# What squares of pair operators can't prove: 8 electrons in 6 orbitals of the guanidinium ion with the three bonds at N4 each 16° out of plane

The guanidinium ion (CH₆N₃⁺, SMILES NC(N)=[NH2+], with its heavy atoms numbered from the left), with the three bonds at N4 each 16° out of plane. Bond lengths in Å: C–N3 1.33; N4–H9, N4–H10 1.01. We keep 8 electrons in 6 localized RHF/6-31G orbitals, and freeze the other 24. Filled in the mean field: 1 = σ(N4–H9), 2 = σ(N4–H10), 3 = sp(N4), 4 = π(C–N3). Empty: 5 = σ*(N4–H9), 6 = σ*(N4–H10). Only the repulsion integrals that round to at least 10 millihartree in size are kept, and the mean field of the others is included in h.

H = Σ h_pq E_pq + ½ Σ (pq|rs) (E_pq E_rs − δ_qr E_ps), where E_pq = a†_p↑ a_q↑ + a†_p↓ a_q↓. It is defined by these rounded integrals, in millihartree, with h_pq = h_qp and (pq|rs) = (qp|rs) = (rs|pq). Any others are zero.
h11 = −4201, h22 = −4255, h33 = −3879, h44 = −2638, h55 = −3021, h66 = −3072, h12 = −190, h13 = −69, h14 = 6, h15 = −562, h16 = −53, h23 = −88, h24 = 9, h25 = −53, h26 = −531, h34 = −61, h35 = −34, h36 = −34, h56 = 3
(11|11) = 765, (11|22) = 493, (11|33) = 527, (11|44) = 202, (11|55) = 679, (11|66) = 454, (22|22) = 765, (22|33) = 527, (22|44) = 229, (22|55) = 454, (22|66) = 679, (33|33) = 649, (33|44) = 240, (33|55) = 480, (33|66) = 480, (44|44) = 594, (44|55) = 192, (44|66) = 217, (55|55) = 670, (55|66) = 419, (66|66) = 670
(12|12) = 25, (13|13) = 40, (15|15) = 170, (16|16) = 21, (23|23) = 40, (25|25) = 21, (26|26) = 170, (35|35) = 24, (36|36) = 24, (56|56) = 17
(11|12) = 25, (11|13) = 19, (11|15) = 52, (11|23) = −11, (11|25) = 27, (11|26) = 122, (11|35) = 23, (11|36) = −13, (22|12) = 25, (22|13) = −11, (22|15) = 122, (22|16) = 27, (22|23) = 19, (22|26) = 52, (22|35) = −13, (22|36) = 23, (33|13) = 30, (33|15) = 130, (33|23) = 30, (33|26) = 130, (33|35) = 14, (33|36) = 14, (33|56) = −21, (44|13) = −10, (44|15) = 26, (44|26) = 11, (55|12) = 15, (55|13) = 14, (55|25) = 21, (55|26) = 110, (55|35) = 19, (66|12) = 15, (66|15) = 110, (66|16) = 21, (66|23) = 14, (66|36) = 19
(12|16) = 20, (12|25) = 20, (12|56) = 16, (13|23) = 10, (13|35) = 25, (15|26) = 57, (16|25) = 16, (16|56) = 16, (23|36) = 25, (25|56) = 16

Proved bounds are rounded outwards, and gaps and percentages come from the printed numbers. Means, estimates and other approximate numbers below are rounded one at a time, so a list of them can miss its exact total in the last digit, and one that shows as zero may just be small.

A lower bound L on the lowest energy E of 8 electrons is proved by writing H − L as a sum of squares |A|² = A†A, plus terms that vanish for 8 electrons. Suppose that each A is a linear combination of annihilators and products of two annihilators, or is the adjoint of one. These are the D and Q conditions on the two-electron density matrix. How high can L be? It can't exceed the mean of H under any linear rule for taking means that gives 1 the mean 1, those vanishing terms the mean 0, and each such square a nonnegative mean, even if no state has those means. The aim is to build such a rule by hand, with as low an energy as possible, and then to find a square of another type that rules it out.

## How pairs couple

The mean-field determinant Φ = |222200⟩ has the energy −2·4201 − 2·4255 − 2·3879 − 2·2638 + 765 + 765 + 649 + 594 + 4·493 + 4·527 + 4·202 + 4·527 + 4·229 + 4·240 − 2·25 − 2·40 − 2·40 = −18511. Let P_pp = a_p↓ a_p↑ and P_pq = a_q↓ a_p↑ + a_p↓ a_q↑ remove singlet pairs, and let R_pq = (√2 a_q↑ a_p↑, a_q↓ a_p↑ + a_q↑ a_p↓, √2 a_q↓ a_p↓) remove a triplet pair. Write P12 for P_pq with p = 1 and q = 2, and so on. Each of these operators with p ≠ q is √2 times a normalized one.

H moves a normalized pair from the filled orbitals i, j to the empty orbitals a, b with the amplitude (ia|jb) + (ib|ja) for a singlet and (ia|jb) − (ib|ja) for a triplet, except that each doubly occupied orbital brings a factor 1/√2. Where that factor occurs once, we use 0.7, which keeps the numbers rational and just shrinks that excitation by 1%.

| singlet from | to 55 | to 56 | to 66 |
| --- | --- | --- | --- |
| 11 | 170 | 0 | 21 |
| 12 | 0 | 73 | 0 |
| 13 | 0 | 0 | 0 |
| 14 | 0 | 0 | 0 |
| 22 | 21 | 0 | 170 |
| 23 | 0 | 0 | 0 |
| 24 | 0 | 0 | 0 |
| 33 | 24 | 0 | 24 |
| 34 | 0 | 0 | 0 |
| 44 | 0 | 0 | 0 |

| triplet from | to 56 |
| --- | --- |
| 12 | 41 |
| 13 | 0 |
| 14 | 0 |
| 23 | 0 |
| 24 | 0 |
| 34 | 0 |

## A density matrix that no state has

In a real state, each excitation with the amplitude t has to be paid for with a probability t² of being excited. But pair operators can't tell whether several excitations share the same probability. Choose some filled orbitals and as many empty ones, and let Ω be Φ with all the electrons of the first moved into the second. Match the pairs in the first set one-to-one with those in the second, singlets with singlets and triplets with triplets, and let χ be the sum of those pair excitations of Φ, each with the sign that lowers the energy. Then take means with
ρ = (|Φ⟩⟨Φ| + t |χ⟩⟨Φ| + t |Φ⟩⟨χ| + t² |Ω⟩⟨Ω|)/(1 + t²).
With two or more orbitals in each set, this isn't a positive operator. But if A removes two electrons, with the vectors of coefficients x on the chosen filled pairs and y on the chosen empty ones, then |AΦ| ≥ |x|, |AΩ| ≥ |y| and |⟨Aχ|AΦ⟩| ≤ |x||y|. So the mean of |A|² is at least (|x| − t|y|)²/(1 + t²) ≥ 0. The same holds if A adds two, with x and y exchanged, and operators that add or remove one electron don't see χ at all. With v = −⟨χ|H|Φ⟩, which is the sum of the sizes of the matched amplitudes with each triplet counted three times, and Δ for the energy of Ω above Φ, the mean of H lies (2tv − t²Δ)/(1 + t²) below that in Φ. The best t makes this √(Δ²/4 + v²) − Δ/2. Of the choices that empty just one orbital, the table has only the main ones.

| emptied | filled | v for the best matching | Δ | lowering |
| --- | --- | --- | --- | --- |
| 1 | 5 | 170 | 1921 | 14.9 |
| 2 | 6 | 170 | 1919 | 14.9 |
| 12 | 56 | 170 + 73 + 170 + 3·41 = 536 | 3856 | 73.1 |
| 13 | 56 | 170 + 24 = 194 | 3582 | 10.5 |
| 14 | 56 | 170 | 4375 | 6.6 |
| 23 | 56 | 170 + 24 = 194 | 3582 | 10.5 |
| 24 | 56 | 170 | 4483 | 6.4 |
| 34 | 56 | 24 | 4147 | 0.1 |

The best choice has Ω = |002222⟩ and
χ = (−P55†P11 − 0.5 P56†P12 − P66†P22 − 0.5 R56†·R12) Φ.
The best t is the unrounded lowering divided by v, so take t = 0.14. The mean of H is then −18511 − 74.5024/1.0196 ≤ −18584.0, and no proof from these squares can give a higher L.

For comparison, diagonalizing gives E ≈ −18545.8, and solving the semidefinite program shows that the best such proof gives L ≈ −18591.5 (both computed, not proved). So the true correlation energy is about 34.8, these squares allow 80.5, and ρ accounts for 84% of the difference.

## Looking for a square that it makes negative

The flaw in ρ is that one rare event, Ω, supports many excitations at once. An operator that undoes one electron's excitation can see that, because it meets every pair excitation that this electron is part of. So try squares of A + Σ c B, where A is E_ia, or the spin vector S_ia = ½ a_i† σ a_a with σ the Pauli matrices, and each B is an excitation E_bj or S_bj. Here i and j are among the orbitals that Ω empties, and a and b among those that it fills. Leaving out the factor 1/(1 + t²), the mean of |E_ia|² is 2t², from Ω, that of |E_bj|² is 2, from Φ, and that of E_ia†E_bj is t m, where m = ⟨χ|E_ai E_bj|Φ⟩. Different B have no cross terms. The best coefficients are therefore c = −t m/2, and leave (2 − Σ m²/2) t². For spin vectors, with m = ⟨χ|S_ai·S_bj|Φ⟩, each 2 becomes 1.5.

| A | m | lowest mean, divided by t² |
| --- | --- | --- |
| E15 | −2 with E51, −4 with E62 | −8.00 |
| E26 | −4 with E51, −2 with E62 | −8.00 |

The lowest mean is exactly zero for the other choices of A, which are E16, E25, S15, S16, S25 and S26.

So ρ fails the G condition. Take the square |E15 + 0.14 E51 + 0.28 E62|². Its values in Φ, between Φ and χ, and in Ω are 0.196, −1.4 and 2, so its mean is
(0.196 − 2.8 t + 2 t²)/(1 + t²) ≈ −0.15.
A square can't have a negative mean in any state, so no state, pure or mixed, has the one- and two-electron density matrices of ρ.

## What such squares add to the proof

A square can raise L only if it is negative under every rule that reaches L, and it stays useful in a tight proof only if it is nearly zero in the true ground state. These can pull apart, so beside each of the most negative ones, up to five in all, try the same operators with the coefficients that make it smallest in the ground state. The last column is the rise in the best L when that one square is allowed too (computed, not proved).

| operator to square | mean with ρ | mean in the ground state | rise in L |
| --- | --- | --- | --- |
| E15 + 0.14 E51 + 0.28 E62 | −0.154 | 0.124 | 3.6 |
| E15 + 0.09 E51 + 0.04 E62 | −0.036 | 0.000 | 15.9 |
| E26 + 0.28 E51 + 0.14 E62 | −0.154 | 0.124 | 3.6 |
| E26 + 0.04 E51 + 0.09 E62 | −0.036 | 0.000 | 15.7 |

## Result

It is proved that squares of pair operators alone can't give a bound above −18584.0 for this Hamiltonian, which is about 38 millihartree below the computed E. With all the squares in the last table they would give about −18561.7, and with every square of a one-electron operator (the full G condition) about −18547.0.

# The same method for 8 electrons in 6 orbitals of the guanidinium ion with the three bonds at N4 each 32° out of plane

The guanidinium ion (CH₆N₃⁺, SMILES NC(N)=[NH2+], with its heavy atoms numbered from the left), with the three bonds at N4 each 32° out of plane. Bond lengths in Å: C–N3 1.33; N4–H9, N4–H10 1.01. We keep 8 electrons in 6 localized RHF/6-31G orbitals, and freeze the other 24. Filled in the mean field: 1 = σ(N4–H9), 2 = σ(N4–H10), 3 = sp(N4), 4 = π(C–N3). Empty: 5 = σ*(N4–H9), 6 = σ*(N4–H10). Only the repulsion integrals that round to at least 10 millihartree in size are kept, and the mean field of the others is included in h.

H = Σ h_pq E_pq + ½ Σ (pq|rs) (E_pq E_rs − δ_qr E_ps), where E_pq = a†_p↑ a_q↑ + a†_p↓ a_q↓. It is defined by these rounded integrals, in millihartree, with h_pq = h_qp and (pq|rs) = (qp|rs) = (rs|pq). Any others are zero.
h11 = −4184, h22 = −4241, h33 = −3950, h44 = −2672, h55 = −3083, h66 = −3141, h12 = −190, h13 = −133, h14 = −2, h15 = −532, h16 = −33, h23 = −158, h24 = 7, h25 = −33, h26 = −489, h34 = −42, h35 = −28, h36 = −48, h45 = −13, h56 = 34
(11|11) = 743, (11|22) = 502, (11|33) = 515, (11|44) = 214, (11|55) = 669, (11|66) = 465, (22|22) = 743, (22|33) = 515, (22|44) = 242, (22|55) = 465, (22|66) = 669, (33|33) = 718, (33|44) = 228, (33|55) = 483, (33|66) = 483, (44|44) = 588, (44|55) = 204, (44|66) = 234, (55|55) = 661, (55|66) = 435, (66|66) = 661
(12|12) = 27, (13|13) = 36, (15|15) = 173, (16|16) = 19, (23|23) = 36, (25|25) = 19, (26|26) = 173, (35|35) = 32, (36|36) = 32, (56|56) = 16
(11|12) = 27, (11|13) = 36, (11|14) = 15, (11|15) = 34, (11|16) = 20, (11|25) = 21, (11|26) = 112, (11|35) = 41, (11|36) = −10, (22|12) = 27, (22|15) = 112, (22|16) = 21, (22|23) = 36, (22|24) = 14, (22|25) = 20, (22|26) = 34, (22|35) = −10, (22|36) = 41, (33|12) = −10, (33|13) = 26, (33|15) = 140, (33|16) = −14, (33|23) = 26, (33|25) = −14, (33|26) = 140, (33|34) = −10, (33|56) = −22, (44|13) = −13, (44|15) = 21, (44|35) = −10, (44|45) = 13, (55|12) = 17, (55|13) = 22, (55|14) = 14, (55|15) = −10, (55|16) = 14, (55|25) = 16, (55|26) = 103, (55|35) = 33, (55|45) = −10, (66|12) = 17, (66|15) = 103, (66|16) = 16, (66|23) = 22, (66|24) = 11, (66|25) = 14, (66|26) = −10, (66|36) = 33
(12|16) = 20, (12|25) = 20, (12|56) = 17, (13|15) = 15, (13|35) = 30, (15|26) = 61, (16|25) = 16, (16|56) = 16, (23|26) = 15, (23|36) = 30, (25|56) = 16

A lower bound L on the lowest energy E of 8 electrons is proved by writing H − L as a sum of squares |A|² = A†A, plus terms that vanish for 8 electrons. Suppose that each A is a linear combination of annihilators and products of two annihilators, or is the adjoint of one.

## How pairs couple

The mean-field determinant Φ = |222200⟩ has the energy −2·4184 − 2·4241 − 2·3950 − 2·2672 + 743 + 743 + 718 + 588 + 4·502 + 4·515 + 4·214 + 4·515 + 4·242 + 4·228 − 2·27 − 2·36 − 2·36 = −18636.

| singlet from | to 55 | to 56 | to 66 |
| --- | --- | --- | --- |
| 11 | 173 | 0 | 19 |
| 12 | 0 | 77 | 0 |
| 13 | 0 | 0 | 0 |
| 14 | 0 | 0 | 0 |
| 22 | 19 | 0 | 173 |
| 23 | 0 | 0 | 0 |
| 24 | 0 | 0 | 0 |
| 33 | 32 | 0 | 32 |
| 34 | 0 | 0 | 0 |
| 44 | 0 | 0 | 0 |

| triplet from | to 56 |
| --- | --- |
| 12 | 45 |
| 13 | 0 |
| 14 | 0 |
| 23 | 0 |
| 24 | 0 |
| 34 | 0 |

## A density matrix that no state has

Of the choices that empty just one orbital, the table has only the main ones.

| emptied | filled | v for the best matching | Δ | lowering |
| --- | --- | --- | --- | --- |
| 1 | 5 | 173 | 1828 | 16.2 |
| 2 | 6 | 173 | 1834 | 16.2 |
| 12 | 56 | 173 + 77 + 173 + 3·45 = 558 | 3680 | 82.7 |
| 13 | 56 | 173 + 32 = 205 | 3595 | 11.7 |
| 14 | 56 | 173 | 4173 | 7.2 |
| 23 | 56 | 173 + 32 = 205 | 3597 | 11.6 |
| 24 | 56 | 173 | 4287 | 7.0 |
| 34 | 56 | 32 | 4112 | 0.2 |

The best choice has Ω = |002222⟩ and
χ = (−P55†P11 − 0.5 P56†P12 − P66†P22 − 0.5 R56†·R12) Φ.
The best t is the unrounded lowering divided by v, so take t = 0.15. The mean of H is then −18636 − 84.6/1.0225 ≤ −18718.7, and no proof from these squares can give a higher L.

For comparison, diagonalizing gives E ≈ −18674.5, and solving the semidefinite program shows that the best such proof gives L ≈ −18727.6 (both computed, not proved). So the true correlation energy is about 38.5, these squares allow 91.6, and ρ accounts for 83% of the difference.

## Looking for a square that it makes negative

| A | m | lowest mean, divided by t² |
| --- | --- | --- |
| E15 | −2 with E51, −4 with E62 | −8.00 |
| E26 | −4 with E51, −2 with E62 | −8.00 |

The lowest mean is exactly zero for the other choices of A, which are E16, E25, S15, S16, S25 and S26.

So ρ fails the G condition. Take the square |E15 + 0.15 E51 + 0.3 E62|². Its values in Φ, between Φ and χ, and in Ω are 0.225, −1.5 and 2, so its mean is
(0.225 − 3 t + 2 t²)/(1 + t²) ≈ −0.18.
A square can't have a negative mean in any state, so no state, pure or mixed, has the one- and two-electron density matrices of ρ.

## What such squares add to the proof

The last column is the rise in the best L when that one square is allowed too (computed, not proved).

| operator to square | mean with ρ | mean in the ground state | rise in L |
| --- | --- | --- | --- |
| E15 + 0.15 E51 + 0.3 E62 | −0.176 | 0.141 | 4.7 |
| E15 + 0.09 E51 + 0.04 E62 | −0.037 | 0.000 | 16.9 |
| E26 + 0.3 E51 + 0.15 E62 | −0.176 | 0.141 | 4.7 |
| E26 + 0.04 E51 + 0.09 E62 | −0.037 | 0.000 | 16.7 |

## Result

It is proved that squares of pair operators alone can't give a bound above −18718.7 for this Hamiltonian, which is about 44 millihartree below the computed E. With all the squares in the last table they would give about −18696.2, and with every square of a one-electron operator (the full G condition) about −18676.0.

# The same method for 8 electrons in 6 orbitals of the guanidinium ion with the three bonds at N4 each 40° out of plane

The guanidinium ion (CH₆N₃⁺, SMILES NC(N)=[NH2+], with its heavy atoms numbered from the left), with the three bonds at N4 each 40° out of plane. Bond lengths in Å: C–N3 1.33; N4–H9, N4–H10 1.01. We keep 8 electrons in 6 localized RHF/6-31G orbitals, and freeze the other 24. Filled in the mean field: 1 = σ(N4–H9), 2 = σ(N4–H10), 3 = sp(N4), 4 = π(C–N3). Empty: 5 = σ*(N4–H9), 6 = σ*(N4–H10). Only the repulsion integrals that round to at least 20 millihartree in size are kept, and the mean field of the others is included in h.

H = Σ h_pq E_pq + ½ Σ (pq|rs) (E_pq E_rs − δ_qr E_ps), where E_pq = a†_p↑ a_q↑ + a†_p↓ a_q↓. It is defined by these rounded integrals, in millihartree, with h_pq = h_qp and (pq|rs) = (qp|rs) = (rs|pq). Any others are zero.
h11 = −4176, h22 = −4234, h33 = −3990, h44 = −2704, h55 = −3138, h66 = −3204, h12 = −212, h13 = −148, h14 = 18, h15 = −480, h16 = −26, h23 = −148, h24 = 29, h25 = −26, h26 = −480, h34 = −48, h35 = −93, h36 = −93, h56 = −4
(11|11) = 723, (11|22) = 506, (11|33) = 516, (11|44) = 222, (11|55) = 661, (11|66) = 472, (22|22) = 723, (22|33) = 516, (22|44) = 251, (22|55) = 472, (22|66) = 661, (33|33) = 732, (33|44) = 224, (33|55) = 486, (33|66) = 486, (44|44) = 586, (44|55) = 214, (44|66) = 247, (55|55) = 659, (55|66) = 444, (66|66) = 659
(12|12) = 27, (13|13) = 40, (15|15) = 174, (23|23) = 40, (26|26) = 174, (35|35) = 38, (36|36) = 38
(11|12) = 25, (11|13) = 43, (11|15) = 23, (11|16) = 26, (11|26) = 102, (11|35) = 47, (22|12) = 25, (22|15) = 102, (22|23) = 43, (22|25) = 26, (22|26) = 23, (22|36) = 47, (33|15) = 144, (33|26) = 144, (55|13) = 26, (55|15) = −20, (55|16) = 20, (55|26) = 92, (55|35) = 38, (66|15) = 92, (66|23) = 26, (66|25) = 20, (66|26) = −20, (66|36) = 38
(13|35) = 35, (15|26) = 63, (23|36) = 35

A lower bound L on the lowest energy E of 8 electrons is proved by writing H − L as a sum of squares |A|² = A†A, plus terms that vanish for 8 electrons. Suppose that each A is a linear combination of annihilators and products of two annihilators, or is the adjoint of one.

## How pairs couple

The mean-field determinant Φ = |222200⟩ has the energy −2·4176 − 2·4234 − 2·3990 − 2·2704 + 723 + 723 + 732 + 586 + 4·506 + 4·516 + 4·222 + 4·516 + 4·251 + 4·224 − 2·27 − 2·40 − 2·40 = −18718.

| singlet from | to 55 | to 56 | to 66 |
| --- | --- | --- | --- |
| 11 | 174 | 0 | 0 |
| 12 | 0 | 63 | 0 |
| 13 | 0 | 0 | 0 |
| 14 | 0 | 0 | 0 |
| 22 | 0 | 0 | 174 |
| 23 | 0 | 0 | 0 |
| 24 | 0 | 0 | 0 |
| 33 | 38 | 0 | 38 |
| 34 | 0 | 0 | 0 |
| 44 | 0 | 0 | 0 |

| triplet from | to 56 |
| --- | --- |
| 12 | 63 |
| 13 | 0 |
| 14 | 0 |
| 23 | 0 |
| 24 | 0 |
| 34 | 0 |

## A density matrix that no state has

Of the choices that empty just one orbital, the table has only the main ones.

| emptied | filled | v for the best matching | Δ | lowering |
| --- | --- | --- | --- | --- |
| 1 | 5 | 174 | 1782 | 16.8 |
| 2 | 6 | 174 | 1782 | 16.8 |
| 12 | 56 | 174 + 63 + 174 + 3·63 = 600 | 3534 | 99.1 |
| 13 | 56 | 174 + 38 = 212 | 3593 | 12.5 |
| 14 | 56 | 174 | 4039 | 7.5 |
| 23 | 56 | 174 + 38 = 212 | 3593 | 12.5 |
| 24 | 56 | 174 | 4155 | 7.3 |
| 34 | 56 | 38 | 4092 | 0.4 |

The best choice has Ω = |002222⟩ and
χ = (−P55†P11 − 0.5 P56†P12 − P66†P22 − 0.5 R56†·R12) Φ.
The best t is the unrounded lowering divided by v, so take t = 0.17. The mean of H is then −18718 − 101.8674/1.0289 ≤ −18817.0, and no proof from these squares can give a higher L.

For comparison, diagonalizing gives E ≈ −18759.0, and solving the semidefinite program shows that the best such proof gives L ≈ −18825.0 (both computed, not proved). So the true correlation energy is about 41.0, these squares allow 107.0, and ρ accounts for 88% of the difference.

## Looking for a square that it makes negative

| A | m | lowest mean, divided by t² |
| --- | --- | --- |
| E15 | −2 with E51, −4 with E62 | −8.00 |
| E26 | −4 with E51, −2 with E62 | −8.00 |

The lowest mean is exactly zero for the other choices of A, which are E16, E25, S15, S16, S25 and S26.

So ρ fails the G condition. Take the square |E15 + 0.17 E51 + 0.34 E62|². Its values in Φ, between Φ and χ, and in Ω are 0.289, −1.7 and 2, so its mean is
(0.289 − 3.4 t + 2 t²)/(1 + t²) ≈ −0.22.
A square can't have a negative mean in any state, so no state, pure or mixed, has the one- and two-electron density matrices of ρ.

## What such squares add to the proof

The last column is the rise in the best L when that one square is allowed too (computed, not proved).

| operator to square | mean with ρ | mean in the ground state | rise in L |
| --- | --- | --- | --- |
| E15 + 0.17 E51 + 0.34 E62 | −0.225 | 0.180 | 7.9 |
| E15 + 0.09 E51 + 0.05 E62 | −0.049 | 0.001 | 20.1 |
| E26 + 0.34 E51 + 0.17 E62 | −0.225 | 0.180 | 7.9 |
| E26 + 0.05 E51 + 0.09 E62 | −0.049 | 0.001 | 20.1 |

## Result

It is proved that squares of pair operators alone can't give a bound above −18817.0 for this Hamiltonian, which is about 58 millihartree below the computed E. With all the squares in the last table they would give about −18785.1, and with every square of a one-electron operator (the full G condition) about −18759.5.